Rotational levels of ²⁷Al¹⁴N⁻ up to J = 80

For the ²Σ⁺ state of ²⁷Al¹⁴N⁻, with electron spin ignored, let ρ = r/(1.706 Å) > 0 be the scaled bond length and z = 1 − 1/ρ. At rotational quantum number J, in cm⁻¹,

H_J = 0.6283(−d²/dρ² + J(J + 1)/ρ²) + V, V = 326800z² − 315000z³ − 504000z⁴ − 761000z⁵ + 8400000z⁶.

The constant B = 0.6283 belongs to the reduced mass 9.2187 u. V was fitted to B3LYP/def2-TZVPPD energies from 1.49 to 2.08 Å (rms error 6 cm⁻¹ about its unrounded minimum) and made to keep a single well outside that range; the rounded numbers define H_J.

Bound the lowest eigenvalue E(J) for J ≤ 80, and the rotational constant B₀ = 0.6283⟨1/ρ²⟩ of the J = 0 state. All claims are about this model, not about experiment.

Bounds, including the coefficients of linear ones, the range of B₀'s percentage change and any figure marked "at least", are rounded outwards (lower ones down, upper ones up). Gaps and percentages come from the printed numbers.

By Sturm's theorem V ≥ 234400(z − 0.00034)² − 0.1 for all z < 1. The right side is Kratzer's potential, 234400/ρ² − 468640.6/ρ + 234240.5. Its 1/ρ² term joins the centrifugal one, leaving a Coulomb problem at any J. With g = 234400/0.6283 = 373070.189 and n = ½ + √(g + (J + ½)²),

E(J) ≥ 234400·0.99966²·(1 − g/n²) − 0.1.

At J = 0, n = 611.294924 and E ≥ 383.0; at J = 80, n = 616.576651 and E ≥ 4372.4. The curve 233000z², also under V and with its own g = 370841.954, gives a lower bound β on the next level when n is raised by 1.

Trial functions ρ^p exp(−bρ) have rational moments. For J = 0 take p = 718.7 and b = 717, so that (1437.4 − k)⟨zᵏ⁺¹⟩ = (3.4 − 2k)⟨zᵏ⟩ + k⟨zᵏ⁻¹⟩ and ⟨z⟩ = 0.00237, ⟨z²⟩ = 0.000698490, ⟨z³⟩ = 3.00×10⁻⁶, ⟨z⁴⟩ = 1.46×10⁻⁶, ⟨z⁵⟩ = 3.71×10⁻⁹ and ⟨z⁶⟩ = 5.06×10⁻⁹. The kinetic energy is 0.6283·717²/1436.4 = 224.869 and ⟨V⟩ = 228.267 − 0.946 − 0.734 − 0.003 + 0.043. The sum ε, rounded up below, is an upper bound, and with the variance σ² Temple's lower bound is ε − σ²/(β − ε).

J | Kratzer's bound | p | b | ε | σ² | β | Temple's bound
0 | 383.0 | 718.7 | 717 | 451.50 | 207 | 1143.7 | 451.19
20 | 645.8 | 718.3 | 716 | 714.09 | 208 | 1405.4 | 713.78
40 | 1405.7 | 717 | 713 | 1474.41 | 210 | 2162.1 | 1474.09
60 | 2653.2 | 713.8 | 707 | 2725.36 | 217 | 3404.1 | 2725.03
80 | 4372.4 | 710.7 | 700 | 4455.17 | 225 | 5115.9 | 4454.82

At J = 80 the gap between the bounds, relative to the rotational energy 4004, is 2.1% with Kratzer's curve (200 ms) and 0.0087% with Temple's (50 ms, given β). Mixing in the powers ρ^(p−2) to ρ^(p+2) gives [4455.07525, 4455.07543], or 4.5×10⁻⁶% (4 ms, given β, p and b), and with ρ^(p−4) to ρ^(p+4) the gap is 5.0×10⁻⁸% (7 ms). Those nine functions give 451.418668 ≤ E(0) ≤ 451.418669, 714.004688 ≤ E(20) ≤ 714.004689, 1474.326185 ≤ E(40) ≤ 1474.326186, 2725.275000 ≤ E(60) ≤ 2725.275001 and 4455.075402 ≤ E(80) ≤ 4455.075404.

H_J is linear in λ = J(J + 1), so E is a minimum of linear functions and concave in λ. It lies above the chord from λ = 0 to 6480, and below the line given by the J = 0 trial function, whose ⟨1/ρ²⟩ is 1434²/(1437.4·1436.4). For all 81 values of J at once,

451.418 + 0.617848λ ≤ E(J) ≤ 451.5 + 0.625767λ.

At J = 40 (λ = 1640) this reads 1464.68872 ≤ E ≤ 1477.75788. The chord loses 9.6 there, against 69 for Kratzer's curve.

B₀ is the slope at λ = 0, so it lies between the slopes of the chords on either side. The operator is just as well defined for the unphysical λ = ±¼. Thirteen functions give E ≥ 451.262239481 at λ = −¼, E ≤ 451.418668198 at 0 and E ≥ 451.575096762 at ¼, so 0.62571425 ≤ B₀ ≤ 0.62571487. Zero-point motion thus changes the rotational constant of ²⁷Al¹⁴N⁻ by −0.4116% to −0.4114%. Dunham's first-order estimate, with ω = 2√(0.6283·326800) and a₁ = −315000/326800 − 2, is B + 3B²(1 + a₁)/ω = 0.6257336, too high by at least 1.8×10⁻⁵.

Concavity also makes the rigid rotor E(0) + B₀λ an upper bound. Its certified excess, beside the usual centrifugal estimate (0.6283²/326800)λ², is:

J | excess | estimate
20 | [0.21396, 0.21423] | 0.213084
40 | [3.2638, 3.2649] | 3.2489
60 | [16.2578, 16.2601] | 16.1813
80 | [50.9716, 50.9757] | 50.723

At J = 80 the estimate is too low by at least 0.24.

Gaps and ratios use the printed bounds unless stated. Intermediate decimals and uncertified values are each rounded from full precision.